The Br–Br midpoint density in Br₂ from energy bounds alone

Br₂ has a bond of 2.32 Å along z. Ĥ is the Coulomb Hamiltonian of 10 electrons (60 more are frozen) in 8 orbitals: 8σg² 4πu⁴ 4πg⁴ of Hartree–Fock (RHF) in cc-pVTZ, and the span of their 3 most occupied MP2 natural virtuals. Its rounded integrals define a finite-basis problem, not the continuum one. Energies are in mEh, with totals counted from E(RHF) = −5144.915 Eh. The Fock levels are 8σg −530, 4πu −502, 4πg −408, 8σu 57 and 5πu 473. Percentages are uncertified weights of vectors in excitations i → a of the RHF determinant (only the largest are listed).

ψ is the lowest of 178 ¹Ag states (in D₂h), and A is the Br–Br midpoint density, the density of all electrons halfway between those nuclei (in a₀⁻³). Operators are projected on these states. Enclose ⟨A⟩ in ψ from the concavity of the lowest energy of Ĥ + λA, using a sharp floor under the second level and these trial states, found anew at each λ in fixed orbitals: configuration interaction truncated by excitation rank. Bounds are rounded outwards. Widths are taken from the printed bounds; other table entries, intermediate steps and diagnostics use unrounded values.

As exceptions, the worked example's bounds on ⟨A⟩, its δ, each λ* and ratios quoted in the text come from the printed numbers. The Ritz bound U is rounded up, and Temple's L down.

The RHF value is 0.112. A's spectrum lies between A₋ = 0.042 and A₊ = 0.1119. With ψ as a trial state, the lowest ¹Ag level of Ĥ + λ(A − 0.112) obeys E₀(λ) ≤ E₀(0) + λ(⟨A⟩ − 0.112). So ⟨A⟩ is enclosed by a Ritz bound U ≥ E₀(0) and Temple's L = E − σ²/(β − E) ≤ E₀(±λ), where E and σ are a trial state's mean energy and spread. β is the second level (at λ = 0, 82% 4πg² → 8σu²) rounded down, and is proved by an untimed Cholesky factorization after lifting the lowest state. λ is in mEh per a₀⁻³.

CISDT (68 functions) has U = −43.98. At λ = 5000, L = −58.129 − 56.573²/(284 + 58.129) ≈ −67.49, so ⟨A⟩ ≥ 0.112 + (−67.49 + 43.98)/5000 ≈ 0.1072. At λ = −10000, L = −32.660 − 36.665²/(289 + 32.660) ≈ −36.84, so ⟨A⟩ ≤ 0.112 + (−43.98 + 36.84)/10000 ≈ 0.1113.
λ | E | σ | β | L | ⟨A⟩
−50000 | −16.75 | 27.2 | 295 | −19.13 | ≤ 0.1116
−20000 | −26.68 | 32.6 | 290 | −30.04 | ≤ 0.1114
−10000 | −32.66 | 36.7 | 289 | −36.84 | ≤ 0.1113
−5000 | −37.14 | 39.9 | 287 | −42.07 | ≤ 0.1117
−2000 | −40.82 | 42.7 | 287 | −46.39 | ≤ 0.1133
0 | −43.99 | 45.2 | 286 | −50.18 | –
1000 | −45.91 | 46.7 | 286 | −52.48 | ≥ 0.1035
2000 | −48.14 | 48.5 | 286 | −55.17 | ≥ 0.1064
5000 | −58.13 | 56.6 | 284 | −67.49 | ≥ 0.1072
10000 | −132.64 | 100 | 27 | −195.44 | ≥ 0.0968
20000 | −757.74 | 119 | −102 | −779.34 | ≥ 0.0752

Summed over excited states, the uncertified curvature −E₀″(0) is χ = 2×0.00370²/616 (57% 4πu² → 8σu²) + 2×0.00642²/694 (65% 8σg² → 8σu²) + 2×0.00358²/1090 (55% 4πg² → 5πu²) + 2×0.00363²/1103 (50% 4πg² → 5πu²) + … ≈ 2.52×10⁻⁷. If the uncertainty δ = U − L(0) = 6.20 and χ stayed constant, ±λ would give a width of 2δ/λ + χλ, which is least, 0.0035, at λ* = √(12.40/(2.52×10⁻⁷)) ≈ 7000. Of the actual 0.0041, rounding aside, about 48% comes from the errors of L, 45% from curvature and the rest from the error of U. Upper bounds E cannot replace L: doing so at λ = ±200 would claim [0.110187, 0.110234], and miss the true 0.110127.

For each trial space, trying round λ in a range set by λ*, the excitation gap and A's spread, and with the width in units of 0.00175, the distance from RHF's 0.11188 to the uncertified true 0.11013:
trial | dimension | ms each | δ | λ* | best λ tried | lower | upper | width
RHF | 1 | <0.1 | 190 | 39000 | 5000, −50000 | 0.073 | A₊ | 22
CISD | 26 | 0.4 | 10 | 8900 | 5000, −20000 | 0.1065 | 0.1115 | 2.9
CISDT | 68 | 0.5 | 6.2 | 7000 | 5000, −10000 | 0.1072 | 0.1113 | 2.3
CISDTQ | 138 | 1 | 0.25 | 1400 | 1000, −2000 | 0.10972 | 0.11046 | 0.42
CISDTQ5 | 166 | 2 | 0.019 | 390 | ±500 | 0.11002 | 0.11023 | 0.12

From CISDT to CISDTQ5, δ shrinks 330-fold and the width 20-fold. The RHF value, 0.111884, is first excluded by CISD, and CISDTQ5 proves that correlation in this space lowers ⟨A⟩ by 0.00165 to 0.00187 a₀⁻³. The largest changes of occupation from RHF are 8σg −0.050, 4πu −0.008, 4πg −0.022, 8σu +0.053 and 5πu +0.028 (uncertified).

Varying Br–Br, with new orbitals, CISDTQ5 gives:
Br–Br | RHF value | β − U | δ | λ | lower | upper
2.00 Å | 0.1943 | 538 | 0.014 | ±500 | 0.19292 | 0.19306
2.32 Å | 0.1119 | 331 | 0.019 | ±500 | 0.11002 | 0.11023
2.70 Å | 0.059 | 166 | 0.034 | ±500 | 0.05603 | 0.05639
3.10 Å | 0.0299 | 74 | 0.084 | ±500 | 0.02598 | 0.02655

So ⟨A⟩ falls at each step from 2.00 Å to 3.10 Å.